The Hartree–Fock weight in HSCa, from energy moments

HSCa lies in the yz plane, with z pointing from S to Ca and H on the +y side. It has S–H = 1.36 Å, S–Ca = 2.56 Å and ∠HSCa = 92°. Ĥ is the Coulomb Hamiltonian of 7 electrons (30 more are frozen) in 8 orbitals: 13a′² 14a′² 4a″² 15a′¹ of Hartree–Fock (ROHF) in cc-pVDZ, and the 4 virtual combinations closest to the ANO-RCC-MB space. Its rounded integrals define a finite-basis problem, not the continuum one. Energies are in mEh, with totals counted from E(ROHF) = −1074.920 Eh. The spin-averaged Fock levels are 13a′ −486 (68% on S), 14a′ −360 (95% on S), 4a″ −331 (96% on S), 15a′ −100 (98% on Ca), 16a′ 52 (99% on Ca), 5a″ 63 (96% on Ca), 17a′ 142 (85% on Ca) and 18a′ 414 (52% on H). Percentages are uncertified weights of orbitals on atoms and, below, of vectors in excitations i → a of the ROHF determinant (only the largest are listed).

ψ is the lowest of 1204 ²A′ states (in Cs), with energy E₀. Bound w = |⟨Φ|ψ⟩|², for the ROHF determinant Φ, from its Lanczos coefficients a_k (diagonal) and b_k, which encode its energy moments, and a sharp floor under the second level. Bounds are rounded outwards. Widths are taken from the printed bounds; other table entries, intermediate steps and diagnostics use unrounded values.

As exceptions, (V/D)², the share of the variance and the share of the slack come from the printed numbers.

The second ²A′ level (96% 15a′ → 16a′), rounded down, is β = 73. A verified Cholesky factorization of Ĥ − β plus a rank-one term proves that only ψ lies below it (this step needs the whole matrix, and is not timed below). So w is Φ's whole weight below 73. These are the heaviest excitations in ψ, each with the norm V and mean energy D of its part of ĤΦ, and the first-order weight (V/D)² (all uncertified):
excitation | coupling V | energy D | (V/D)² | weight in ψ
13a′² → 18a′² | 114 | 1183 | 0.0093 | 0.0088
4a″ 15a′ → 5a″ 17a′ | 12 | 347 | 0.0012 | 0.0013
4a″ → 5a″ | 3 | 258 | 0.00014 | 0.00068
14a′ → 17a′ | 6 | 298 | 0.00041 | 0.00068
14a′ 15a′ → 16a′² | 7 | 349 | 0.00040 | 0.00059

Their V² make up 80% of the variance, b₁² = 128.48². With a₁ = 0, Cantelli's inequality gives w ≥ 73²/(73² + 128.48²) ≈ 0.244. Next, a₂ = 1142.54, so the Ritz values are 571.27 ∓ √(571.27² + 128.48²) = −14.27 and 1156.81. As E₀ is below the first, averaging (Ĥ − 1156.81)² in Φ gives w ≤ (128.48² + 1156.81²)/1171.08² ≈ 0.988 (Gauss). For the other side, the pivots of the Lanczos matrix minus β start from d₁ = −73, with d₂ = 1142.54 − 73 + 128.48²/73 = 1295.7. Closing the chain with a* = β + b₂²/d₂ = 73 + 218.21²/1295.7 = 109.7 makes β an eigenvalue, with the levels −20.7, 73 and 1200 (Gauss–Radau) and the lowest eigenvector (1, −0.1610, 0.2693). No spectrum with these moments has less weight below β (Chebyshev–Markov–Stieltjes), so w ≥ 1/(1 + 0.1610² + 0.2693²) ≈ 0.910.

Repeating this for 10 steps (9 ms to find a_k and b_k), the lowest levels also enclose E₀ (Lehmann, Ritz). The last column uses the uncertified w = 0.98195:
k | a_k | b_k | d_k | a* | E₀ ≥ | E₀ ≤ | w ≥ | w ≤ | width/(1 − w)
1 | 0 | 128 | −73 | −153 | −226.2 | 0 | 0.244 | 1 | 42
2 | 1143 | 218 | 1296 | 110 | −20.7 | −14.2 | 0.910 | 0.988 | 4.3
3 | 832 | 580 | 722 | 539 | −17.2 | −14.9 | 0.954 | 0.986 | 1.8
4 | 1690 | 800 | 1150 | 630 | −16.00 | −15.22 | 0.971 | 0.985 | 0.78
5 | 1714 | 1148 | 1084 | 1289 | −15.75 | −15.31 | 0.9756 | 0.9838 | 0.45
6 | 2460 | 1070 | 1170 | 1052 | −15.62 | −15.38 | 0.9779 | 0.9830 | 0.28
7 | 2829 | 1337 | 1778 | 1078 | −15.54 | −15.41 | 0.9797 | 0.9826 | 0.16
8 | 2593 | 1307 | 1515 | 1201 | −15.494 | −15.430 | 0.9806 | 0.9824 | 0.10
9 | 2514 | 1130 | 1313 | 1045 | −15.473 | −15.439 | 0.98118 | 0.98215 | 0.054
10 | 2655 | 1361 | 1611 | 1224 | −15.462 | −15.443 | 0.98149 | 0.98206 | 0.032

At k = 3, 87% of the slack is in the lower bound, whose spectrum puts 0.033 at 73. The true second level has 6.0×10⁻⁵, and the heaviest excited levels have 0.0018 at 141 (59% 14a′ → 15a′), 0.0018 at 1214 (18% 13a′² → 18a′²) and 0.0013 at 1232 (13% 13a′² → 18a′²), uncertified. Lowering β to 29 or 2 would leave w ≥ 0.882 or 0.563. Knowing E₀ = −15.45 would give Eckart's w ≥ 73/88.45 ≈ 0.825, and Gordon's w ≤ 1/(1 + (15.45/128.48)²) ≈ 0.986, and then [0.972, 0.984] at k = 2, [0.9786, 0.9828] at k = 3 and [0.9804, 0.9823] at k = 4.

Varying ∠HSCa, with new orbitals each time:
∠HSCa | b₁ | a₂ | b₂ | β | w ≥ (Cantelli) | w at k = 2 | w later | heaviest excitation
92° | 128 | 1143 | 218 | 73 | 0.244 | [0.910, 0.988] | [0.9779, 0.9830] at k = 6 | 0.88% 13a′² → 18a′²
120° | 127 | 1160 | 226 | 76 | 0.264 | [0.913, 0.989] | [0.9788, 0.9837] at k = 6 | 0.81% 13a′² → 18a′²
140° | 125 | 1178 | 235 | 83 | 0.305 | [0.921, 0.990] | [0.9798, 0.9842] at k = 6 | 0.76% 13a′² → 18a′²
160° | 124 | 1193 | 242 | 91 | 0.350 | [0.929, 0.990] | [0.9808, 0.9846] at k = 6 | 0.74% 13a′² → 18a′²